Bounds from closed walks for the mass-imbalanced Hubbard model on a two-dimensional net with hexagons and two sites per cell at n = 1

Spin-½ electrons move on an infinite two-dimensional lattice with sites A and B in each cell. Each cell's bonds, with the far end's cell offset in brackets, are of two types:
  α: A–B, B–A(1,0), with t↑ = 1, t↓ = 0.8
  β: A–A(1,1), with t↑ = 1.5, t↓ = 1.2
Coordination numbers are 4 for A, and 2 for B.

  H = Σ_bonds [−t↑ T↑_ij − t↓ T↓_ij] + Σ_sites U d_i,

with T↑_ij = c†_i↑ c_j↑ + h.c., T↓_ij = c†_i↓ c_j↓ + h.c., n_i = n_i↑ + n_i↓ and d_i = n_i↑ n_i↓. Here U = 2. There is n = 1 electron per site, with any magnetization, and e is the ground-state energy per site. What do closed walks prove about e and ⟨d⟩?

Bounds are rounded outwards (lower ones down, upper ones up). Gaps come from the printed bounds, as does the percentage after “at least”, which is rounded down.

The Langer–Mattis bound. The lattice is bipartite, so averaging over particle–hole conjugation makes every ⟨n_iσ⟩ = ½. Then b_iσ = (2n_i,−σ − 1)c_iσ has {b, b†} = 1 and ⟨{c, b†}⟩ = 0, so c and b obey Pauli's principle as two orbitals would. Since d = (c†b + b†c)/4 + n_σ/2, H is quadratic in them apart from U/4 per site, and a level ε of the spin-up hopping matrix gives the block [[ε, 5/18], [5/18, 0]] for spin up and 0.8 times that for spin down, with U shared in the ratio of the hoppings. Filling the negative levels gives
  e ≥ 0.5 − avg √(0.81ε² + 0.25),
where avg is the mean over that matrix's spectrum. The Fermi sea of the mean hopping in a staggered magnetic field ±Δ has ⟨d_i⟩ = ¼ − m_i², m_i being its staggered shift of ⟨n_i↑⟩. With |U|m² ≥ 2Δm − Δ²/|U|,
  e ≤ 0.5 + Δ²/2 − avg √(0.81ε² + Δ²).

At wave vector k the levels solve ε² + (3 cos(k₁ + k₂))ε − 2 − 2 cos k₁ = 0. Let w count the walks of j steps to each site, weighted by the product of their t. Then Σw², averaged over the start, is M_2j = avg ε^2j.
  From A, by j:
    1: 1.5 on A(−1,−1), A(1,1); 1 on B(−1,0), B. Σw² = 6.5.
    2: 6.5 on A; 2.25 on A(−2,−2), A(2,2); 1.5 on B(−2,−1), B(−1,−1), B(0,1), B(1,1); 1 on A(−1,0), A(1,0). Σw² = 63.375.
    3: 16.125 on A(−1,−1), A(1,1); 7.5 on B(−1,0), B; 3.375 on A(−3,−3), A(3,3); 3 on A(−2,−1), A(0,−1), A(0,1), A(2,1); 2.25 on B(−3,−2), B(−2,−2), B(1,2), B(2,2); 1 on B(−2,0), B(1,0). Σw² = 713.5625.
    4: 63.375 on A; 33.75 on A(−2,−2), A(2,2); 19.125 on 4 sites; 17.5 on A(−1,0), A(1,0); 6.75 on 4 sites; 5.0625 on A(−4,−4), A(4,4); 3.375 on 4 sites; 3 on 4 sites; 1 on A(−2,0), A(2,0). Σw² ≈ 8687.1.
  From B, by j:
    1: 1 on A, A(1,0). Σw² = 2.
    2: 2 on B; 1.5 on A(−1,−1), A(0,−1), A(1,1), A(2,1); 1 on B(−1,0), B(1,0). Σw² = 15.
    3: 7.5 on A, A(1,0); 3 on B(−1,−1), B(1,1); 2.25 on A(−2,−2), A(−1,−2), A(2,2), A(3,2); 1.5 on B(−2,−1), B(0,−1), B(0,1), B(2,1); 1 on A(−1,0), A(2,0). Σw² = 161.75.
    4: 19.125 on 4 sites; 15 on B; 8.5 on B(−1,0), B(1,0); 4.5 on B(−2,−2), B(2,2); 3.375 on 4 sites; 3 on 4 sites; 2.25 on 4 sites; 1 on B(−2,0), B(2,0). Σw² = 1976.875.
    5: 80.875 on A, A(1,0); 40.5 on 4 sites; 38.25 on B(−1,−1), B(1,1); 22.125 on 4 sites; 18.5 on A(−1,0), A(2,0); 6.75 on 6 sites; 5.0625 on 4 sites; 3.375 on 4 sites; 3 on 4 sites; 1 on A(−2,0), A(3,0). Σw² ≈ 25671.
Carried on to j = 6, this gives M_2 = (6.5 + 2)/2 = 4.25, M_4 = (63.375 + 15)/2 = 39.1875, M_6 = (713.5625 + 161.75)/2 = 437.65625, M_8 ≈ 5332.0, M_10 ≈ 68503 and M_12 ≈ 913070. Numbers marked ≈ are rounded from exact fractions, which the later steps use.

In x = ε², the square root has negative even derivatives and positive odd ones. So Gauss's quadrature overestimates its mean, and Radau's, with an extra node at x = 0, underestimates it.
  One Gauss node, at M_2: e ≥ 0.5 − √(0.81 × 4.25 + 0.25) ≥ −1.4216.
  One Radau node, at M_4/M_2 = 627/68 with weight M_2²/M_4 = 289/627, and Δ = 0.6: 0.5 + 0.18 − (338/627) × 0.6 − (289/627)√(0.81 × 627/68 + 0.36) gives e ≤ −0.9331.
More nodes are zeros of the orthogonal polynomials P_(j+1) = εP_j − a_j P_(j−1), with a_j = 4.25, 169/34, 83041/22984, ≈4.1539, ≈4.4441, ≈3.7392. An equation with ≈ has rounded coefficients, and the nodes solve the exact one. Each sum is of weight × square root, and its bound is certified from unrounded values.
  Gauss, to M_6: 5408x² − 69404x + 83041 = 0 at 1.33545 and 11.49813; 0.71321 × 1.15400 + 0.28679 × 3.09249 ≈ 1.70994, so e ≥ −1.2100.
  Radau, to M_8, Δ = 0.53: x² − 16.988x + 53.657 ≈ 0 at 4.19412 and 12.79341; 0.38481 × 0.53000 + 0.42101 × 1.91785 + 0.19418 × 3.26245 ≈ 1.64489, so e ≤ −1.0044.
  Gauss, to M_10: x³ − 21.432x² + 110.69x − 68.24 ≈ 0 at 0.711167, 6.986906 and 13.733554; 0.576085 × 0.908870 + 0.293709 × 2.430924 + 0.130206 × 3.372563 ≈ 1.676699, so e ≥ −1.1767.
  Radau, to M_12, Δ = 0.47: x³ − 25.171x² + 174.21x − 268.87 ≈ 0 at 2.15923, 8.70217 and 14.30940; 0.28714 × 0.47000 + 0.37932 × 1.40352 + 0.23929 × 2.69623 + 0.09425 × 3.43679 ≈ 1.63644, so e ≤ −1.0259.
Walks of 16 steps give −1.1672 ≤ e ≤ −1.0332, and of 24 steps give −1.1619 ≤ e ≤ −1.0374, and of 32 steps give −1.1609 ≤ e ≤ −1.0383, in <0.1 s. By Radau's rule the lower formula is at most −1.1604.

Anderson's bound instead spreads one cell of H − μN over equivalent terms of an operator h on the sites A00 A01 B01 A11 B11 A22, numbered from 1, and takes its lowest level over all particle numbers. Sites are named by position, so B10 is site B of cell (1,0). The best weights, at μ = 1, round to
  h = −0.12 T↓_23 − 0.85 T↓_34 − 0.63 T↓_45 − 1.2(T↓_14 + T↓_46)/2 − 0.12 T↑_23 − 1.06 T↑_34 − 0.82 T↑_45 − 1.5(T↑_14 + T↑_46)/2 − 0.14 d_2 + 2.14 d_4 + 1.92 d_3 + 0.08 d_5 + 0.07 n_2 − 1.07 n_4 − 0.96 n_3 − 0.04 n_5.
With 0, 1, 2, … electrons the lowest levels are about 0.00, −2.51, −4.08, −4.423, −4.442, −4.442, −4.442, −4.442, −4.442, −4.423, −4.08, −2.51, 0.00. The proved minimum gives e ≥ [−4.4420 + 1 × 2]/2 = −1.2210. A separate certificate, not shown, has less rounded coefficients, and its own minimum over all particle numbers gives −1.2206.
Below, U varies, and the best bounds' gap is relative to |upper bound|.
U | Langer–Mattis | cluster | upper bound | gap
0.5 | −1.4156 | −1.4871 | −1.3856 | 2.2%
1 | −1.3187 | −1.3912 | −1.2656 | 4.2%
2 | −1.1609 | −1.2206 | −1.0383 | 12%
4 | −0.9310 | −0.9473 | −0.7081 | 31%
8 | −0.6514 | −0.6011 | −0.4058 | 48%
The cluster is better at U = 8. At large U the two formulas tend to −6.885/|U| and −3.4425/|U|.

At U = 2, a Hartree–Fock state in a doubled cell (local spins up to 0.29, hardly any net spin) improves the upper bound to −1.0526, so at least 11% of the gap between the two 32-step bounds lies on the upper side. Thus −1.1609 ≤ e ≤ −1.0526. The lower bound comes from walks of 32 steps, by a separate certificate that is not shown. Since e is concave in U with slope ⟨d⟩, the chord to U = 8 gives ⟨d⟩ ≥ (−0.6011 + 1.0526)/6 ≥ 0.075, and that to U = 0 gives ⟨d⟩ ≤ (−1.0526 + 1.5304)/2 ≤ 0.239. The bound −1.5304 at U = 0 is from the same Gauss rule. Uncertified, the 32-step lower bound's slope is 0.140, and the best trial state has 0.202.